Young-diagram inequalities for an SU(4) strip with two sites, three triangles and one square per cell

For each n ∈ ℤ, the sites aₙ and bₙ have four states (colours), P swaps two sites, and

H = Σₙ [P(aₙ, bₙ) + P(bₙ, aₙ₊₁) + P(aₙ, aₙ₊₁) + P(aₙ, bₙ₊₁) + P(bₙ, aₙ₊₂)].

Bound the ground-state energy per cell, e, in exact rationals.

Bounds and percentage ranges are rounded outwards (lower ends down, upper ends up), but values after ≈ are rounded to the nearest. The gap and percentages come from the printed bounds.

Averaged over n, let x = ⟨P(aₙ, bₙ) + P(bₙ, aₙ₊₁)⟩/2, y = ⟨P(aₙ, aₙ₊₁)⟩ and z = ⟨P(aₙ, bₙ₊₁) + P(bₙ, aₙ₊₂)⟩/2, so that e = 2x + y + 2z. A block here is two groups of sites, with one coupling inside each and one between them. The sum P(A) of all swaps in a group equals Σ(column − row) over the boxes of its Young diagram, which has at most four rows and is written by row lengths. The swaps across are P(A; B) = P(A ∪ B) − P(A) − P(B), and α⊗β → γ gives the diagrams of A, B and A ∪ B. A block's lowest level, averaged over its images under the lattice's symmetries, is a linear inequality on the means, and a linear program combines these.

Single bonds give x ≥ −1, y ≥ −1 and z ≥ −1, so e ≥ −2 − 1 − 2 = −5. Such blocks of three or four gain nothing in x, y and z alone.

Blocks of five sites:
- P(b₁, a₂, b₂; a₁, a₃) is least for [21]⊗[11] → [2111], at −5 − 0 + 1 = −4, so x + y + z ≥ −2 (the last optimum had −3).
- 2P(b₁, b₂, b₃; a₂, a₃) − P(a₂, a₃) is least for [111]⊗[2] → [2111], at 2(−5 + 3 − 1) − 1 = −7, tied with [21]⊗[11] → [2111] and [21]⊗[2] → [221], so 8x − y + 4z ≥ −7 (was −11).
- P(b₁, a₂, a₄, b₄; a₃) is least for [211]⊗[1] → [2111], at −5 + 2 = −3, so y + z ≥ −3/2 (was −2).
Then e = (2/5)(x + y + z) + (1/5)(8x − y + 4z) + (4/5)(y + z) ≥ −4/5 − 7/5 − 6/5 = −17/5 = −3.4. An optimal point is x = −1/2, y = −3/5, z = −9/10.

Blocks of six sites:
- P(b₁, a₂, b₂, b₃, b₄; a₃) is least for [221]⊗[1] → [2211], at −5 + 2 = −3, tied with [311]⊗[1] → [3111], so 2x + y + 2z ≥ −3 (was −17/5).
Then e = (2x + y + 2z) ≥ −3. An optimal point is x = −2/3, y = −5/9, z = −5/9.

Bring in the uncoupled p = ⟨P(bₙ, bₙ₊₁)⟩, q = ⟨P(aₙ, aₙ₊₂)⟩, r = ⟨P(aₙ, bₙ₊₂) + P(bₙ, aₙ₊₃)⟩/2 and t = ⟨P(aₙ, aₙ₊₃)⟩, which must cancel in the end:
- 3P(a₁, b₁, b₃; a₂, b₂, a₃) + 2P(a₂, b₂, a₃) is least for [21]⊗[21] → [2211], at 3(−5 − 0 − 0) + 2×0 = −15, tied with [3]⊗[111] → [3111], so 10x + 5y + 9z + 6p + 3q ≥ −15.
- 3P(a₁, b₂, a₃; b₁, a₂, a₄) + 3P(a₁, b₂, a₃) + P(b₁, a₂, a₄) is least for [111]⊗[21] → [2211], at 3(−5 + 3 − 0) + 3×(−3) + 0 = −15, tied with [111]⊗[3] → [3111] and [21]⊗[21] → [2211], so 10x + 9y + 9z + 3p + 4q + r + 3t ≥ −15.
- 2P(b₁, a₂, b₂; a₁, a₃) − P(a₁, a₃) is least for [111]⊗[2] → [2111], at 2(−5 + 3 − 1) − 1 = −7, tied with [21]⊗[11] → [2111] and [21]⊗[2] → [221], so 4x + 4y + 4z − q ≥ −7.
- 3P(a₁, a₂, a₄; b₂) − P(a₁, a₂, a₄) is least for [111]⊗[1] → [1111], at 3(−6 + 3) − (−3) = −6, tied with [21]⊗[1] → [211] and [3]⊗[1] → [31], so 3x − y + 6z − q − t ≥ −6.
- 2P(a₁, a₂, a₃; b₁, b₂) − P(b₁, b₂) is least for [111]⊗[2] → [2111], at 2(−5 + 3 − 1) − 1 = −7, tied with [21]⊗[11] → [2111] and [21]⊗[2] → [221], so 8x + 4z − p ≥ −7.
- 2P(a₁, b₃; a₂) − P(a₁, b₃) is least for [11]⊗[1] → [111], at 2(−3 + 1) − (−1) = −3, tied with [2]⊗[1] → [21], so 2y + 2z − r ≥ −3.
- 2P(a₁, a₄; b₂) − P(a₁, a₄) is least for [11]⊗[1] → [111], at 2(−3 + 1) − (−1) = −3, tied with [2]⊗[1] → [21], so 4z − t ≥ −3.
Then e = (5/4868)(10x + 5y + 9z + 6p + 3q) + (189/4868)(10x + 9y + 9z + 3p + 4q + r + 3t) + (707/4868)(4x + 4y + 4z − q) + (16/1217)(3x − y + 6z − q − t) + (597/4868)(8x + 4z − p) + (189/4868)(2y + 2z − r) + (503/4868)(4z − t) ≥ −75/4868 − 2835/4868 − 4949/4868 − 96/1217 − 4179/4868 − 567/4868 − 1509/4868 = −7249/2434 ≈ −2.9782. An optimal point is x = −1277/2434, y = −941/2434, z = −1877/2434, p = −343/1217, q = 329/1217, r = 833/1217, t = −103/1217.

All two-group blocks of up to six among seven consecutive sites (ordered a₁, b₁, a₂, …), with 9 unknowns, give e ≥ −2.9773 from 9 inequalities, a separate certificate that is not printed. The uncoupled p, q, r and t were picked with hindsight, by trying subsets of the means in this program's certificate.

From above, take products of antisymmetrized blocks. A swap is −1 inside one, and between blocks its mean is the chance of equal colours. Periods of 1, 2, 3 and 4 cells were searched.
- Single sites, repeated every two cells: give colour 1 to a₁, colour 2 to b₁, b₂ and colour 3 to a₂. Then x = 0, y = 0 and z = 0, so e ≤ 0.
- Pairs, repeated every two cells: antisymmetrize a₁b₁ in colours {1, 2} and a₂b₂ in colours {3, 4}. Then x = (−2×1 + 2×0)/4 = −1/2, y = 0 and z = (2×0 + 2×1/2)/4 = 1/4, so e ≤ −1/2 = −0.5.
- Up to four sites, repeated every two cells: antisymmetrize a₁b₁a₂b₂ in a singlet. Then x = (−3×1 + 1/4)/4 = −11/16, y = (−1 + 1/4)/2 = −3/8 and z = (−1 + 3×1/4)/4 = −1/16, so e ≤ −15/8 = −1.875.

Numerically, weighted clusters of 8 sites certify e ≥ −2.50001 (3 s), and a matrix-product state of bond dimension 32 certifies e ≤ −2.135 (14 s). The gap between the rational bounds −2.9773 (from all two-group blocks) and −15/8 is 1.102, about 33% of the best upper bound's depth below the infinite-temperature energy of 1.25. By the numerical bounds, the rational lower bound's own error is 43 to 77% of that gap.

The matrix-product state has x = −0.616, y = −0.402, z = −0.250, p = 0.007, q = 0.496, r = 0.246 and t = 0.172 (uncertified). Its excess over −7249/2434, which includes its own error, is the sum of each inequality's slack times its multiplier:

inequality | slack | multiplier | product
10x + 5y + 9z + 6p + 3q ≥ −15 | 6.110 | 5/4868 | 0.006
10x + 9y + 9z + 3p + 4q + r + 3t ≥ −15 | 5.739 | 189/4868 | 0.223
4x + 4y + 4z − q ≥ −7 | 1.432 | 707/4868 | 0.208
3x − y + 6z − q − t ≥ −6 | 2.386 | 16/1217 | 0.031
8x + 4z − p ≥ −7 | 1.065 | 597/4868 | 0.131
2y + 2z − r ≥ −3 | 1.450 | 189/4868 | 0.056
4z − t ≥ −3 | 1.828 | 503/4868 | 0.189

These products, from the rounded means, add up to 0.844.

With coupling J on the z bonds, e = 2x + y + 2Jz. Keep to coupled pairs. Other blocks then matter too:
- P(a₁, b₁, b₂, a₃; a₂) is least for [211]⊗[1] → [2111], at −5 + 2 = −3, so x + y ≥ −3/2.
- 2P(a₁, a₂; b₁) − P(a₁, a₂) is least for [11]⊗[1] → [111], at 2(−3 + 1) − (−1) = −3, tied with [2]⊗[1] → [21], so 4x − y ≥ −3.
- P(a₁, b₁, b₂, a₃, b₃; a₂) is least for [221]⊗[1] → [2211], at −5 + 2 = −3, tied with [311]⊗[1] → [3111], so 2x + 2y + z ≥ −3.

J | optimal x, y, z | e ≥
0 to 3/10 | −9/10, −3/5, 0 | −12/5
3/10 to 1/2 | −8/9, −5/9, −1/9 | −7/3 − (2/9)J
1/2 to 1 | −2/3, −5/9, −5/9 | −17/9 − (10/9)J
1 to 4 | −1/3, −1/3, −1 | −1 − 2J